Stark shift of 3,4-difluoroaniline at 15 kV/cm

Treat 3,4-difluoroaniline (SMILES Nc1ccc(F)c(F)c1) as a rigid rotor with principal axes a, b and c, ignoring nuclear spin and any torsion or inversion (whose tunnelling can average away a component of a real dipole). Its calculated dipole (B3LYP/def2-SVPD) is 4 D along the a axis, 0.46 D along the b axis and 0.86 D along the c axis. With no angular momentum about the field, a state is a function of the field's direction n = (x, y, z) in the frame (a, b, c). In GHz, with its rounded rotational constants, a coupling of 0.5034 per D·kV/cm and L = −i n×∇ on the unit sphere,

H = 3.05 L_x² + 1.3 L_y² + 0.911 L_z² − 30.2x − 3.5y − 6.5z.

Bound its lowest eigenvalue E, and how well 15 kV/cm orients the dipole. All claims are about this model, not about experiment.

Bounds, including derived ones and any figure marked "at least", are rounded outwards (lower ones down, upper ones up), and the field term's minimum is rounded down. Gaps and percentages come from the printed bounds.

The field term alone gives E ≥ −31.0893. To use the kinetic energy, take Barta's bound E ≥ min Hψ/ψ with ψ = exp(k·n). The linear part of this local energy is (2.211k_x − 30.2)x + (3.961k_y − 3.5)y + (4.35k_z − 6.5)z, and the rest is −3.05(n×k)_x² − 1.3(n×k)_y² − 0.911(n×k)_z². Cancelling the linear part, with k ≈ (13.7, 0.884, 1.49), proves E ≥ −248, worse than before. The better choice k = (3.15, 0.3, 0.553) has

Hψ/ψ ≈ −23.2354x − 2.3117y − 4.0945z − 0.4795x² + 1.7218xy + 4.5291xz − 9.9721y² + 1.012yz − 13.1738z².

Add 13.606(x² + y² + z² − 1), which is zero, and complete the squares:

13.13(x + 0.06558y + 0.1725z − 0.8851)² + 3.577(y + 0.09993z − 0.1101)² + 0.005859(z − 0.6177)² − 23.9339.

Done in exact fractions, this gives E ≥ −23.934.

From above, k = (3.6, 0.35, 0.62) has |⟨n⟩| = coth 2|k| − 1/(2|k|) = 0.8637509, with |k| = 3.669728, and energy (0.8637509/3.669728)(1.1055·3.6² + 1.9805·0.35² + 2.175·0.62² − 30.2·3.6 − 3.5·0.35 − 6.5·0.62). Hence E ≤ −23.200.

For a convergent ladder, keep the spherical harmonics up to J, and within the rest replace the field term by its minimum, about −31.0893. That lowers H and leaves only shell J + 1 coupled; higher shells lie above 0.911(J + 2)(J + 3) − 31.0893. At J = 0 the coupled levels solve E = −30.2²/[3(−28.88 − E)] − 3.5²/[3(−27.13 − E)] − 6.5²/[3(−26.74 − E)], and the bound is the least of all these.

J | lower | Ritz (upper) | gap/|E| | time
0 | −38 | 0 | 164% | 5 ms
1 | −34 | −16 | 78% | 6 ms
2 | −28.7 | −21.6 | 31% | 6 ms
3 | −24.2 | −22.9 | 5.6% | 6 ms
4 | −23.272 | −23.186 | 0.37% | 7 ms
5 | −23.2236 | −23.2189 | 0.020% | 9 ms
6 | −23.22153 | −23.22134 | 0.00082% | 10 ms
7 | −23.221460 | −23.221454 | 2.6×10⁻⁵% | 10 ms
8 | −23.221458 | −23.221457 | 4.3×10⁻⁶% | 20 ms

So the exponentials miss E by 3.1% from below and 0.092% from above, and the ladder passes them at J = 4 and J = 5. Second-order perturbation theory, −(30.2²/2.211 + 3.5²/3.961 + 6.5²/4.35)/3 = −142, is too low by at least 110. Harmonic libration about the field, with quanta 7.878 and 9.089, gives half their sum less 31.0893, or −22.61, too high by at least 0.61. Taken alone, the dipole along a gives [−22.605, −22.604], the dipole along b gives [−0.89459, −0.89458] and the dipole along c gives [−2.3770, −2.3769]; their sum is too low by at least 2.6.

E is concave in the field, and its slope against the relative field is −√(30.2² + 3.5² + 6.5²)⟨cos⟩, for the angle between dipole and field. At 14.85 and 15.15 kV/cm it is at least −22.95311 and −23.49003, against at most −23.22145 midway. So (−22.95311 + 23.22145)/0.01 ≤ √(30.2² + 3.5² + 6.5²)⟨cos⟩ ≤ (−23.22145 + 23.49003)/0.01, and for 3,4-difluoroaniline ⟨cos⟩ lies in [0.86312, 0.86391]. The last Ritz state has ⟨n⟩ = (0.848, 0.082, 0.144), uncertified, for a dipole along (0.971, 0.113, 0.209). The next eigenvalue of this H, 2.211 above E without a field, lies in [−13.63868, −13.63867] by the last row's matrices, which is 9.58277 to 9.58279 above it.

Gaps and ratios use the printed bounds unless stated. Intermediate decimals and uncertified values are each rounded from full precision. The comparisons with E use the table's best bounds, which are tighter than the worked exponentials'.